¹⁸O in the p1/2–s1/2–d5/2 shell model with a surface delta force, spin 2

¹⁸O is modelled as two protons and four neutrons outside an inert ¹²C core, in the finite basis of the orbits 0p1/2, 1s1/2 and 0d5/2 at ε = 0, 3.1 and 3.9 MeV. They interact only through the surface delta force −4πA δ(Ω₁₂), with all radial integrals set to 1 and A = 1 MeV for pairs of isospin 0 and 0.8 MeV for isospin 1. Bound E, the lowest of the 253 levels with spin I = 2 and either parity.

After allowing for any numerical error, bounds are rounded outwards (lower ones down, upper ones up). Gaps come from the printed numbers.

Diagonal elements of the interaction V, in MeV:
p1/2–p1/2, J = 0, 1: −0.80, −1.00
p1/2–s1/2, J = 0, 1: −2.00, −1.33 (T = 0) and 0, −0.53 (T = 1)
p1/2–d5/2, J = 2, 3: −2.00, −1.14 (T = 0) and 0, −0.69 (T = 1)
s1/2–s1/2, J = 0, 1: −0.80, −1.00
s1/2–d5/2, J = 2, 3: −0.80, −2.00 (T = 0) and −0.96, 0 (T = 1)
d5/2–d5/2, J = 0…5: −2.40, −1.63, −0.55, −0.91, −0.23, −1.43
Between J = 0 pairs in p1/2, s1/2, d5/2, V ≈ [−0.80, −0.80, −1.39; −0.80, −0.80, −1.39; −1.39, −1.39, −2.40].

Average over all determinants of protons (p1/2)², neutrons (p1/2)² (s1/2)². Pair counts times means of the unrounded V, isospin 0 then 1, are 3·(−1.000) + 3·(−0.800) for p1/2–p1/2, 2·(−1.500) + 6·(−0.400) for p1/2–s1/2 and 1·(−0.800) for s1/2–s1/2. With Σε = 6.2, this centroid, taken without regard to spin, is −5.40.

H is the sum over 15 pairs of V + (ε₁ + ε₂)/5, whose lowest eigenvalues, with their (J, T), are at least −2.928 (0⁺, 1), −1.925 (1⁺, 0), −1.444 (3⁺, 0) and −1.381 (0⁻, 0). So E ≥ 15·(−2.928) ≥ −43.92. By Yang's bound one pair state holds at most 6·16/(2·20) = 12/5 pairs, so filling the multiplets gives E ≥ (36/5)·(−2.928) + (36/5)·(−1.925) + (3/5)·(−1.444) ≥ −35.81.

Minimizing ⟨H⟩ over two-body density matrices that obey necessary conditions gives a lower bound. Coupled to good angular momentum, the matrix has 30 entries, with ⟨I²⟩ = 6 (which fixes the spin only on average) and ⟨T²⟩ ≥ 2. D, Q and G require ⟨O†O⟩ ≥ 0 for O = aa, a†a† and a†a, and T1 and T2 require ⟨O†O + OO†⟩ ≥ 0 for a†a†a† and a†a†a, in blocks labelled by the rank, parity and isospin of O. Where a row's optimum clearly violates a block not yet imposed, one is named. The last row gives up isospin averaging, to fix exactly Z = 2 valence protons.
conditions | blocks, largest size | E ≥ | gap | violated eigenvalue | time
D | 16, 3 | −31.00 | 608% | G(1⁺, 0): −2.4 | 20 ms
DQ | 32, 3 | −30.81 | 603% | G(1⁺, 0): −2.0 | 30 ms
DG | 36, 3 | −10.78 | 103% | T2(1/2⁻, 1/2): −0.18 | 40 ms
DQG | 52, 3 | −10.78 | 103% | T2(1/2⁻, 1/2): −0.18 | 50 ms
+T1 | 75, 8 | −10.78 | 103% | T2(1/2⁻, 1/2): −0.18 | 80 ms
+T2 | 102, 24 | −9.16 | 62% | – | 0.2 s
+sharp Z | 110, 48 | −8.30 | 41% | – | 1 s
From above, diagonalization in the better parity sector (509 states, 30 ms) gives −6.68. So −8.30 ≤ E ≤ −6.68 MeV, with the lower bound from the +sharp Z row, whose own certificate isn't printed. Gaps to that upper bound are shares of 4.00 MeV, the depth of V's lowest eigenvalue.

In the trial state, the DQG certificate's squares make up its gap of 4.10 MeV (G 77%, D 23%). Of its 20 G blocks, these matter most. Listed, from unrounded values, are the lowest eigenvalue at the DQ optimum, the MeV lost if the block is dropped, its squares' value in the trial state, and the main transitions in its leading square.
block | eigenvalue | loss | value | transitions
(1⁺, 0) | −2.00 | 2.7 | 0.65 | 63% d5/2→d5/2, 37% p1/2→p1/2
(3⁻, 0) | −0.81 | 0.99 | 0.46 | 77% d5/2→p1/2, 23% p1/2→d5/2
(2⁻, 0) | −0.81 | 0.97 | 0.14 | 93% d5/2→p1/2, 7% p1/2→d5/2
(1⁻, 0) | −1.49 | 0.96 | 0.42 | 67% s1/2→p1/2, 33% p1/2→s1/2
(1⁺, 1) | −0.41 | 0.39 | 0.84 | 47% d5/2→d5/2, 27% s1/2→s1/2, 26% p1/2→p1/2
(0⁻, 0) | −1.49 | 0.14 | 0.02 | 97% s1/2→p1/2
(3⁺, 0) | −0.62 | 0.10 | 0.42 | 66% d5/2→s1/2, 31% s1/2→d5/2
(0⁻, 1) | −0.24 | 0.024 | 0.19 | 68% s1/2→p1/2, 32% p1/2→s1/2

The orbits' occupations (uncertified), and the number of pairs in the fullest J = 0 isotriplet:
optimum | p1/2 | s1/2 | d5/2 | pairs
DQ | 2.00 | 1.13 | 2.87 | 11.13
DQG | 2.23 | 1.44 | 2.33 | 2.39
+T1 | 2.23 | 1.44 | 2.33 | 2.39
+T2 | 2.97 | 1.06 | 1.97 | 2.50
diagonalization | 3.33 | 1.00 | 1.67 | 2.47

With ⟨H⟩ ≤ −6.68 added, the last rung proves that the lowest state has, on average, 1.74 to 3.95 nucleons in p1/2, 0.04 to 2.36 in s1/2 and 0.46 to 3.27 in d5/2.